How much charge puts CaH²⁰⁺'s 3dδ level at −200/9?

An electron in ℝ³ has H = −½Δ − λ(20/r_A + 1/r_B) in atomic units, with A and B fixed 0.6 apart. 3dδ is the lowest level with axial angular momentum 2. We enclose the coupling λ at which its energy is −200/9.

Bounds are rounded outwards (lower ones down, upper ones up), and the denominator ⟨P·WP⟩ is rounded down. Gaps come from the printed bounds.

Put ξ = (r_A+r_B)/0.6, η = (r_B−r_A)/0.6 and ψ = (x+iy)²e^(−2ξ)P(ξ,η), with AB along z. Times 2r_Ar_B, the equation becomes LP = λWP, with W = 12.6ξ + 11.4η ≥ 1.2 and
LP = −(ξ²−1)(P_ξξ − 4P_ξ) − 6ξ(P_ξ − 2P) − (1−η²)(P_ηη − 4P) + 6ηP_η.
L is symmetric for the weight [(ξ²−1)(1−η²)]²e^(−4ξ), under which ξ and η are independent, with ⟨ξ⟩ = 235/124, ⟨ξ²⟩ = 953/248, ⟨η²⟩ = 1/7, ⟨η⁴⟩ = 1/21, ⟨η⁶⟩ = 5/231, ⟨η⁸⟩ = 5/429, ⟨η¹⁰⟩ = 1/143 and ⟨η¹²⟩ = 1/221.

λ is the lowest eigenvalue of this problem, and Temple's bound needs a floor ρ under the second. The values of 1/λ are the eigenvalues of the attraction relative to −½Δ + 200/9. For one charge Z they are (3/20)Z times 1/3 (once), 1/4, 1/5, …, from hydrogen's levels at m = 2. By Weyl's inequality, the sum's second is at most A's second plus B's first. So 1/λ₂ ≤ (3)(1/4) + (3/20)(1/3), and ρ = 5/4 will do. Adding the two top ones already gives λ ≥ 20/21.

L acts as
L(1) = 4 + 12ξ − 4η²,
L(η) = 10η + 12ξη − 4η³,
L(η²) = −2 + 18η² + 12ξη² − 4η⁴,
L(η³) = −6η + 28η³ + 12ξη³ − 4η⁵,
L(η⁴) = −12η² + 40η⁴ + 12ξη⁴ − 4η⁶,
so P = 5 + 9η + 9η² + 6η³ + 2η⁴ has LP = 2 + 60ξ + 54η + 108ξη + 118η² + 108ξη² + 132η³ + 72ξη³ + 44η⁴ + 24ξη⁴ − 24η⁵ − 8η⁶ and WP = 63ξ + 57η + 113.4ξη + 102.6η² + 113.4ξη² + 102.6η³ + 75.6ξη³ + 68.4η⁴ + 25.2ξη⁴ + 22.8η⁵.
Then ⟨P·LP⟩/⟨P·WP⟩ ≈ 1710.141/1762.093, the mean, is between 0.97051 and 0.97052, so λ ≤ 0.97052. The residual f = LP − 0.97WP is
2 − 1.11ξ − 1.29η − 1.998ξη + 18.478η² − 1.998ξη² + 32.478η³ − 1.332ξη³ − 22.348η⁴ − 0.444ξη⁴ − 46.116η⁵ − 8η⁶.
Averaged over η, f² is about 14.77 − 11.80ξ + 3.006ξ², and its exact coefficients give ⟨f²⟩ ≤ 3.97. The variance is at most ⟨f²/W⟩/⟨P·WP⟩, and W ≥ 1.2 puts that under 3.97/(1.2×1762.093) ≤ 0.00188. Temple's bound, mean − variance/(ρ − mean), is λ ≥ 0.97051 − 0.00188/(5/4 − 0.97052) ≥ 0.9637.

Goerisch's device recovers what W ≥ 1.2 wastes: for any polynomial w, ⟨f²/W⟩ ≤ 2⟨fw⟩ − ⟨Ww²⟩ + ⟨(f−Ww)²⟩/1.2. From 3.31 at w = 0, the best w of degrees (0,1) in ξ and η gives 2.56 (λ ≥ 0.96531), (1,2) gives 1.92 (λ ≥ 0.96661), (1,4) gives 0.470 (λ ≥ 0.96955), (2,6) gives 0.181 (λ ≥ 0.97014) and (4,8) gives 0.168 (λ ≥ 0.97016).

At w = 0, dropping any term but the 5 from 5 + 9η + 9η² + 6η³ + 2η⁴ leaves only λ ≤ 1.07 without 9η, only λ ≤ 1.01 without 9η², [0.517, 0.978] without 6η³ and [0.929, 0.971] without 2η⁴.

Lehmann's method maximizes Temple's bound over all P of given degrees in ξ and η, still with ρ = 5/4. The small w has the same degrees as P, and the large w, which the gap refers to, one more in ξ and two more in η. Each row raises whichever degree turns out to help more.
degrees | λ ≥ (small w) | λ ≥ (large w) | λ ≤ | gap/λ | time
(0,0) | none | 0.689 | 1.096 | 42% | 2 ms
(0,1) | 0.628 | 0.946 | 0.996 | 5.2% | 3 ms
(0,2) | 0.9221 | 0.9654 | 0.9737 | 0.86% | 5 ms
(0,3) | 0.9617 | 0.9693 | 0.9707 | 0.14% | 6 ms
(0,4) | 0.96842 | 0.97016 | 0.97042 | 0.027% | 9 ms
(1,4) | 0.970027 | 0.970277 | 0.970371 | 0.0097% | 30 ms
(1,5) | 0.970262 | 0.970342 | 0.970359 | 0.0018% | 40 ms
(2,5) | 0.9703313 | 0.9703522 | 0.9703577 | 0.00057% | 90 ms
(2,6) | 0.9703483 | 0.9703556 | 0.9703573 | 0.00018% | 0.1 s

By scaling, charges 20 and 1 at the distance 0.6λ have the energy (−200/9)/λ². By the virial theorem, distance times energy falls as they part, so CaH²⁰⁺ at 0.6 has 3dδ below (−200/9)/0.970358 ≤ −22.90.